A Delsarte–Yudin test of the axes through a cyclic code of length 31 and dimension 10 over GF(2) as a ground state of 1/(r² + 1)² on ℝP³⁰

N = 1024 undirected axes in ℝ³¹ act as classical particles. Two at an angle θ have the distance r = sin θ. The energy E sums 1/(r² + 1)² over all 523776 pairs, and E₀ is its minimum. The candidate is the axes through the sequences of length 31 over GF(2) that obey the linear recurrence with characteristic polynomial z¹⁰ + z⁹ + z⁴ + z³ + 1, with each symbol replaced by ±1 and the whole vector normalized.

Bounds are rounded outwards (lower ones down, upper ones up). Unlike other decimals, differences from a bound (also as percentages) use its printed value.

Words that differ in w places have the inner product 1 − (2/31)w. The code is linear, and listing it gives each word's partners as 310 at w = 12, 527 at w = 16, 186 at w = 20. For axes these inner products are squared.

With t = cos²θ, a pair has f(t) = 1/(2 − t)². The zonal polynomials of ℝP³⁰ are P₁ = (31t − 1)/30, P₂ = (385t² − 66t + 1)/320, P₃ = (3367t³ − 1295t² + 105t − 1)/2176, P₄ = (848003t⁴ − 552188t³ + 101010t² − 5180t + 35)/391680, P₅ = (1077193t⁵ − 1031355t⁴ + 320866t³ − 37310t² + 1365t − 7)/330752, … Decimals are calculated from unrounded values, and then rounded.
t | partners n | f | P₁ | P₂ | P₃ | P₄ | P₅
1/961 | 527 | 0.25026035 | −1/31 | 2689/923521 | −0.00040999 | 7.5875×10⁻⁵ | −1.6991×10⁻⁵
49/961 | 310 | 0.26325172 | 3/155 | −0.0042635 | 0.00065871 | −8.6752×10⁻⁵ | 4.6390×10⁻⁶
81/961 | 186 | 0.27248287 | 5/93 | −5275/923521 | 0.00030617 | 7.1866×10⁻⁵ | −3.7328×10⁻⁵
So E/N = ½ Σ n f = 132.08853. The candidate's structure factors S_k = 1 + Σ n P_k are S₁ = 0, S₂ = 4480/29791, S₃ = 1.0451, S₄ = 1.0265, S₅ = 0.98554, so it's a 1-design. Any configuration's S_k are sums of squares, and for h = Σ c_k P_k,
2E/N = 1024c₀ − h(1) + Σ n (f − h) + Σ_(k≥1) c_k S_k.
A bound needs h ≤ f and c₁, c₂, … ≥ 0.

Interpolating f at its own 1/961, 1/961, 49/961, 49/961, 81/961, 81/961 gives Newton coefficients 0.25026035, 0.25039062, 0.19435204, 0.13352077, 0.087649269, 0.055123524, and h = 0.25867388 + 0.27798973 P₁ + 0.20634944 P₂ + 0.12492404 P₃ + 0.060065784 P₄ + 0.016925672 P₅. It proves E₀/N ≥ 131.9685, and misses the candidate by (c₂S₂ + c₃S₃ + c₄S₄ + c₅S₅)/2 ≈ 0.120.

In an ideal 2-design, the 1023 partners would have Σt = 993/31, Σt² = 683/341. Radau quadrature puts them at 0 and the root of 10923t − 683, that is at 0, 0.0625, with weights 510.72, 512.28. Let h touch f nearby. The divided differences of f at 0, 1/15, 1/15 are
order 0: 1/4, 225/841, 225/841
order 1: 885/3364, 6750/24389
order 2: 20025/97556
Newton's products expand as
t = 1/31 + (30/31) P₁
t(t − 1/15) = 4/5115 + (22/217) P₁ + (64/77) P₂
So h = 0.25864696 + 0.27540368 P₁ + 0.1706113 P₂. The slack f − h = (225/97556)t(t − 1/15)²(236 − 89t)/(2 − t)² is nonnegative on [0, 1). Hence E₀/N ≥ (1024c₀ − h(1))/2 ≈ (1024 × 0.25864696 − 17186/24389)/2, and
132.0749 ≤ E₀/N ≤ 132.0886.

These bounds differ by 0.0137, which is 6.1% of the 0.223 saved over random positions. Of the slack, 1.2% comes from t = 1/961, 2.0% from t = 49/961, 2.6% from t = 81/961 and 94.2% from S₂.

Lower degrees give 131.97 (degree 1, contacts at 0.031).